A ground-state bootstrap for the self-dual ANNNI chain

Each site n ∈ ℤ has a spin ½, with Pauli matrices Xₙ, Yₙ, Zₙ, and

H = Σₙ [−XₙXₙ₊₁ − Zₙ + 0.75 (ZₙZₙ₊₁ + XₙXₙ₊₂)].

Without a trial state, bound ⟨ZₙZₙ₊₁⟩ and the energy per site, e, in every translation-invariant ground state.

Bounds are rounded outwards (lower ones down, upper ones up). Widths and percentages come from the printed bounds.

A ground state is stationary and no local operator A can lower its energy, so ⟨[H, A]⟩ = 0 and ⟨A†[H, A]⟩ ≥ 0. Here

[H, Xₙ] = 2i(−Yₙ + 0.75Zₙ₋₁Yₙ + 0.75YₙZₙ₊₁),
[H, Yₙ] = 2i(Xₙ − Xₙ₋₁Zₙ − 0.75Zₙ₋₁Xₙ − 0.75XₙZₙ₊₁ − ZₙXₙ₊₁ + 0.75Xₙ₋₂Zₙ + 0.75ZₙXₙ₊₂),
[H, Zₙ] = 2i(Xₙ₋₁Yₙ + YₙXₙ₊₁ − 0.75Xₙ₋₂Yₙ − 0.75YₙXₙ₊₂).

A semidefinite program over locally translation-invariant density matrices on four spins gives only ⟨ZₙZₙ₊₁⟩ ≥ −1. Each line adds one equation, or the real part of one inequality, rescaled and with its strings translated to the origin. It was picked for its gain and brevity, from up to 12 violated ones tried at that step. Its value at the previous optimum and the program's new bound follow. Any last steps that gained almost nothing are left out.
- A = 2Z₁ + iX₁Y₂: ⟨4Z₁ + 20X₁X₂ + 5Z₁Z₂ − 15X₁X₃⟩ ≥ 0 (was −5.00), and now ⟨ZₙZₙ₊₁⟩ ≥ −0.977.

Starting afresh from ⟨ZₙZₙ₊₁⟩ ≤ 1:
- A = X₁ − iY₁Z₂: ⟨8Z₁ + 4X₁X₂ − 6Z₁Z₂ − 6X₁X₃ − 3Z₁Z₃⟩ ≥ 3 (was −9.00), and now ⟨ZₙZₙ₊₁⟩ ≤ 0.719.
- A = 3X₁ + X₁Z₂: ⟨11Z₁ + 4X₁X₂ − 18Z₁Z₂ − 3X₁X₃ − 9Z₁Z₂Z₃⟩ ≥ 0 (was −8.76), and now ⟨ZₙZₙ₊₁⟩ ≤ 0.435.
- A = Y₁X₂: ⟨4Z₁ − 4X₁X₂ + 4Y₁Y₂ + 4X₁Z₂X₃ − 3Y₁Y₂Z₃ − 3X₁Z₃X₄⟩ = 0 (was 1.95), and now ⟨ZₙZₙ₊₁⟩ ≤ 0.424.
- A = 3X₁ − iY₁Z₂: ⟨32Z₁ + 4X₁X₂ − 30Z₁Z₂ − 6X₁X₃ − 9Z₁Z₃⟩ ≥ 9 (was 5.30), and now ⟨ZₙZₙ₊₁⟩ ≤ 0.394.

Starting afresh from e ≤ 2.222:
- A = X₁X₂ + 2iY₁X₂ − 2Y₁Y₂: ⟨70Z₁ + 32X₁X₂ − 51Z₁Z₂ − 36X₁X₃ − 12Z₁Z₃ − 16X₁X₂Z₃ + 12X₁Z₂X₃ + 18Z₁Z₂Z₃ + 12X₁X₃Z₄⟩ ≥ 24 (was −149.56), and now e ≤ 0.173.
- A = X₁ − 2iY₂ + 2X₁Z₂: ⟨8Z₁ + 48X₁X₂ − 8Y₁Y₂ − 19Z₁Z₂ − 40X₁X₃ + 12X₁X₄ − 4X₁Z₂X₃ − 3Z₁Y₂Y₃ − 6Z₁Z₂Z₃ + 3X₁Z₂X₄⟩ ≥ 16 (was −30.66), and now e ≤ −0.113.
- A = X₁ + iY₁: ⟨10Z₁ + 4X₁X₂ − 6Z₁Z₂ − 3X₁X₃⟩ ≥ 4 (was −0.84), and now e ≤ −0.334.

The state may be averaged over complex conjugation and over the Pauli strings that commute with H, which settles many equations. With the remaining ones that fit the window (for single strings A within it), and the inequalities of all A on k adjacent spins, the bounds are as follows. Widths are those of e, relative to the estimate |e| ≈ 1.10902 from the trial state below.

spins | k | equations | ⟨ZₙZₙ₊₁⟩ | e | width / |e| | time
3 | 1 | 0 | −1 to 0.487 | −1.239 to −0.333 | 82% | 0.06 s
4 | 2 | 2 | −0.972 to 0.250 | −1.218 to −0.585 | 57% | 0.07 s
5 | 3 | 12 | −0.818 to 0.037 | −1.182 to −0.815 | 33% | 0.4 s
6 | 3 | 56 | −0.774 to 0.010 | −1.1460 to −0.825 | 29% | 5 s

A matrix-product state of bond dimension 32 has ⟨ZₙZₙ₊₁⟩ = −0.4111 and proves e ≤ −1.10902. On six spins:

conditions | ⟨ZₙZₙ₊₁⟩
equations only | −0.820 to 0.838
equations, k = 1 | −0.820 to 0.422
equations, k = 2 | −0.820 to 0.133
equations, k = 3 | −0.774 to 0.010
e ≤ −1.10902 only | −0.686 to −0.099
equations, k = 3, e ≤ −1.10902 | −0.625 to −0.156

The interval from commutators, of width 0.784, is 1.3 times wider than the one from the trial energy, of width 0.587. On six spins positivity alone gives e ≥ −1.1468, and commutators raise that to −1.1460, closing about 2% of its gap to −1.10902. Without a trial state, the best bounds are −0.774 ≤ ⟨ZₙZₙ₊₁⟩ ≤ 0.010 and −1.1460 ≤ e ≤ −0.825. They come from the first table's row for six spins. The programs' certificates are not printed.